Exactly solvable pieces for the mixed-spin (5/2, 3/2) Heisenberg model on a bond-depleted body-centred cubic lattice, J = (1, 1/3)

Spins 5/2 (A sites) and 3/2 (B sites) sit on an infinite body-centred cubic lattice with 1/4 of its bonds removed. Its 3D cell has two sites (A, B), and B(0,0,1) is B shifted by (0,0,1) cells. Each cell's six bonds form two symmetry classes:
class 1, J₁ = 1: A–B, A–B(0,0,1), A–B(−1,−1,0), A–B(−1,−1,1) (making sheets)
class 2, J₂ = 1/3: A–A(1,0,0), A–A(0,1,0) (making sheets)
H = Σ J Sᵢ·Sⱼ counts each bond once, with ħ = 1. Bound the ground-state energy per site, e.

Decimal bounds are rounded outwards (lower ones down, upper ones up). Gaps and percentages come from the printed numbers.

Let cₖ be the mean of ⟨S·S⟩ over class k. The classes have 2 and 1 bonds per site, so e = 2c₁ + (1/3)c₂. An operator inequality on a small piece, averaged over its symmetry copies, constrains c₁ and c₂ in any state. Minimizing e under such constraints gives a lower bound. A piece's sites are numbered as listed, and a sum of spins shares its letter with its quantum number.

Single bonds allow −21/4 ≤ c₁ ≤ 15/4 for spins 3/2 and 5/2 and −35/4 ≤ c₂ ≤ 25/4 for spins 5/2 and 5/2, so e ≥ −161/12, with the optimum c = (−21/4, −35/4).

Stars.
(a) On the four-arm star {B, A, A(0,0,−1), A(1,1,0), A(1,1,−1)}, K = S₂+S₃+S₄+S₅ and T = S₁+K give S₁·K = (1/2)T(T+1) − (1/2)K(K+1) − 15/8, with minimum −33/2 at (K, T) = (10, 17/2) (next −15 at (9, 15/2), then −27/2 at (8, 13/2)). Its four bonds of class 1 give 4c₁ ≥ −33/2, which the last optimum's −21 violates.
(b) On the eight-arm star {A, B, B(0,0,1), B(−1,−1,0), B(−1,−1,1), A(1,0,0), A(−1,0,0), A(0,1,0), A(0,−1,0)}, K = S₂+…+S₉ and T = S₁+K give S₁·K = (1/2)T(T+1) − (1/2)K(K+1) − 35/8, with minimum −85/2 at (K, T) = (16, 27/2) (next −40 at (15, 25/2), then −75/2 at (14, 23/2)). Its bonds 1–2, 1–3, 1–4, 1–5 (class 1) and 1–6, 1–7, 1–8, 1–9 (class 2) give 4c₁ + 4c₂ ≥ −85/2, which the last optimum's −56 violates.
By (a) and (b), e = (5/12)(4c₁) + (1/12)(4c₁ + 4c₂) ≥ −55/8 − 85/24 = −125/12, now at c = (−33/8, −13/2).

Complete multipartite pieces.
(c) On the square {B(0,0,1), B(−1,−1,1), A, A(0,0,1)} (opposite corners first), K = S₁+S₂, L = S₃+S₄ and T = K+L give K·L = (1/2)T(T+1) − (1/2)L(L+1) − (1/2)K(K+1), with minimum −18 at (K, L, T) = (3, 5, 2) (next −15 at (3, 4, 1) and (3, 5, 3)). Its four bonds of class 1 give 4c₁ ≥ −18, which the last optimum's −33/2 satisfies.
They gain nothing, as c = (−33/8, −13/2) still satisfies all 5 inequalities kept for these pieces. The others aren't listed here.

Trial states give upper bounds.
Put B down and A up, reversing with each step along the first or second axis. Then 4 of 4 and 2 of 2 bonds are antiparallel, so c = (−15/4, −25/4) and e ≤ −115/12 < −9.5833.
On each antiparallel bond of class 1, with i up and j down, now apply exp(−2iθ SˣᵢSʸⱼ), and write s = sin θ, u = cos θ. These gates commute, and a partner of spin S shortens a site's mean spin by u^(2S). Summing 2S over a site's partners gives m = 12 (A) and 20 (B). With g = uᵐ⁻¹, a gated bond's ⟨S·S⟩ is multiplied by gᵢgⱼ + s(gᵢ + gⱼ), and any other's by u^(2S) for each partner that its ends don't share:
  c₁ = −(15/4)u³⁰ − (15/4)su¹¹ − (15/4)su¹⁹
  c₂ = −(25/4)u²⁴
At s = 0.05, c ≈ (−3.9798, −6.0651) and e ≤ −9.9813.

Each row keeps the pieces above it, except in the last column. Gaps run from the exact fractions above to the −9.9813 of the gated state, relative to its magnitude.
pieces added | inequalities kept for these pieces (the strongest for each left side) | e ≥ | gap | e ≥ from these and single bonds
single bonds | 4 | −13.4167 | 34% | −13.4167
stars | 7 | −10.4167 | 4.4% | −10.4167
complete multipartite pieces | 5 | −10.4167 | 4.4% | −11.2500
The last column also rests on:
  4c₁ + 4c₂ ≥ −45, from equal weights on the complete bipartite graph of 2 + 4 sites {A, A(1,1,0), B, B(0,0,1), A(1,0,0), A(0,1,0)}
  for complete multipartite pieces, e = (5/12)(4c₁) + (1/12)(4c₁ + 4c₂) ≥ −15/2 − 15/4 = −45/4
Of the inequalities kept in all rows together, eight aren't printed above, as no bound in the table needs them.

So −10.4167 ≤ e ≤ −9.9813. The gated state leaves slack 0.5808 in (a) and 2.3204 in (b). Multiplied by 5/12 and 1/12, that is 56% and 44% of the gap of 0.4354. With e ≤ −9.9813, single bonds and the lettered inequalities force −4.125 ≤ c₁ ≤ −3.863; −6.762 ≤ c₂ ≤ −5.193. Separable pairs have c₁ ≥ −15/4, so there are entangled bonds in class 1.